Bounds on ground-state correlations in the infinite-U Hubbard model on the plaquette ladder at n = 1/2

Spin-½ electrons move on an infinite one-dimensional lattice with sites A, B, C and D in each cell, and the operators c are projected so that no site is doubly occupied. Each cell's bonds, with the far end's cell offset in brackets, are of three types:
  α (in plaquettes): A–B, C–D, with t = 1
  β (in plaquettes): A–C, B–D, with t = 1
  γ (between plaquettes): B–A(1), D–C(1), with t = 0.8
Each site has three bonds.

  H = −Σ_bonds t T_ij,

with T_ij = Σ_σ (c†_iσ c_jσ + h.c.) and n_i = n_i↑ + n_i↓. There are n = 1/2 electrons per site, or 2 per cell, and e is the ground-state energy per site. What can be proved about ⟨S(B0)·S(A1)⟩ and ⟨T(B0,A1)⟩, with S_i the spin at i, and about other local means, in any ground state averaged over the translations and point symmetries of H? Sites are named by position, so B1 is site B of cell 1.

Bounds and proved ranges are rounded outwards (lower ends down, upper ends up), and a tiny safety margin can shift even round values. Percentages and ratios come from the printed numbers.

Averaging also over spin rotations changes none of the means bounded here. The state's expectation values (moments) have the given density, and obey four more kinds of constraint. Minimizing and maximizing a mean over all symmetric moments that do so is a semidefinite program, whose dual certifies the range.

Positivity: ⟨O†O⟩ ≥ 0 for every O on one bond, and for all linear combinations of the following. Operators are taken from windows: those of radius 0 to 2, counted in bonds, around the sites A0 B0 C0 hold 3, 7 and 11 sites. The largest supplies c_i. That of radius 1 supplies S_i; n_i; c†_i c_j; c_i c_j; ñ_i c_j; S_i c_j; S_i S_j; S_i c_l; ñ_i c_l. Here a pair i, j is a bond; l is two bonds from i; ñ_i = n_i − 2/3. Adjoints and all spin components are included. Positivity is also imposed for all O on the sites A0 B0 D0 A1. These involve 731 moments and give e ≥ −0.8040.

Energy: a ground state lies below every trial state. Uncorrelated sites, filled at random, have energy 0. A Fermi sea with one fixed spin direction on each site (a net spin of 0.25 per site) gives e ≤ −0.6651. Matrix-product states of bond dimension 16, 40 and 100 give e ≤ −0.7591, −0.7622 and −0.7624. So the moments' energy is held below −0.7624.

Stationarity: ⟨[H, O]⟩ = 0 for every number-conserving O. A search among O of low degree gave 14 independent equations with no new moments, raising the bound to −0.8038.

Stability: the state is a ground state of H − μN for some chemical potential μ, so ⟨O†[H − μN, O]⟩ ≥ 0. This is imposed for linear combinations of one-site operators from the window of radius 1. Since μ is unknown, they have to conserve N. For Hermitian O it is the sum rule ⟨[O, [H, O]]⟩ ≥ 0:
  O = n(B0) gives ⟨T(A0,B0)⟩ + ⟨T(B0,D0)⟩ + 0.8⟨T(B0,A1)⟩ ≥ 0.

The table has the proved ranges as constraints are added, and then as some are weakened again.
constraints | ⟨S(B0)·S(A1)⟩ | ⟨T(B0,A1)⟩ | seconds
single bonds and energy | −0.376 to 0.126 | −0.595 to 1.000 | <0.1
positivity and energy | −0.136 to 0.058 | 0.175 to 0.747 | 2
+ stationarity | −0.132 to 0.056 | 0.201 to 0.696 | 2
+ stability | −0.132 to 0.056 | 0.201 to 0.696 | 2
all four, with the mean-field ceiling −0.6651 | −0.219 to 0.080 | −0.001 to 0.830 | 2
no energy ceiling | −0.376 to 0.126 | −0.001 to 1.000 | 2
no energy ceiling and no stability | −0.376 to 0.126 | −1.000 to 1.000 | 2
For ⟨S(B0)·S(A1)⟩, stationarity narrows the range by 3.1%. With no ceiling it is 2.7 times as wide. For ⟨T(B0,A1)⟩, stationarity narrows the range by 13%. With no ceiling it is 2.0 times as wide, and there stability cuts 50% of the range.

With all constraints, the proved ranges are these, beside uncertified values.
mean | bonds apart | proved range | best trial state | mean field
⟨T(B0,A1)⟩ | 1 | 0.201 to 0.696 | 0.314 | 0.505
⟨T(A0,B0)⟩ | 1 | 0.371 to 0.765 | 0.648 | 0.557
⟨T(A0,C0)⟩ | 1 | 0.335 to 0.734 | 0.626 | 0.369
⟨T(A0,D0)⟩ | 2 | 0.077 to 0.514 | 0.425 | 0.000
⟨T(D0,A1)⟩ | 2 | 0.015 to 0.460 | 0.200 | 0.000
⟨T(A0,A1)⟩ | 2 | −0.133 to 0.321 | 0.004 | 0.000
⟨S(B0)·S(A1)⟩ | 1 | −0.132 to 0.056 | −0.004 | 0.047
⟨S(A0)·S(B0)⟩ | 1 | −0.122 to 0.037 | −0.056 | 0.043
⟨S(A0)·S(C0)⟩ | 1 | −0.158 to 0.028 | −0.112 | 0.054
⟨S(D0)·S(A1)⟩ | 2 | −0.192 to 0.055 | −0.043 | 0.063
⟨S(A0)·S(A1)⟩ | 2 | −0.160 to 0.078 | 0.015 | 0.063
⟨S(A0)·S(D0)⟩ | 2 | −0.200 to 0.032 | −0.151 | 0.063
⟨n(A0) n(B0)⟩ | 1 | 0.102 to 0.238 | 0.148 | 0.172
⟨n(B0) n(A1)⟩ | 1 | 0.126 to 0.269 | 0.224 | 0.186
⟨n(A0) n(C0)⟩ | 1 | 0.115 to 0.240 | 0.158 | 0.216
⟨n(D0) n(A1)⟩ | 2 | 0.191 to 0.302 | 0.249 | 0.250

The sign of the spin correlation is left open for ⟨S(B0)·S(A1)⟩, ⟨S(A0)·S(B0)⟩, ⟨S(A0)·S(C0)⟩, ⟨S(D0)·S(A1)⟩, ⟨S(A0)·S(A1)⟩ and ⟨S(A0)·S(D0)⟩. The ranges exclude the mean-field value of ⟨T(A0,D0)⟩, ⟨T(D0,A1)⟩, ⟨S(A0)·S(B0)⟩, ⟨S(A0)·S(C0)⟩, ⟨S(D0)·S(A1)⟩ and ⟨S(A0)·S(D0)⟩. The energy itself is known to 5.4% of the 0.7624 gained over the uncorrelated sites: −0.8038 ≤ e ≤ −0.7624.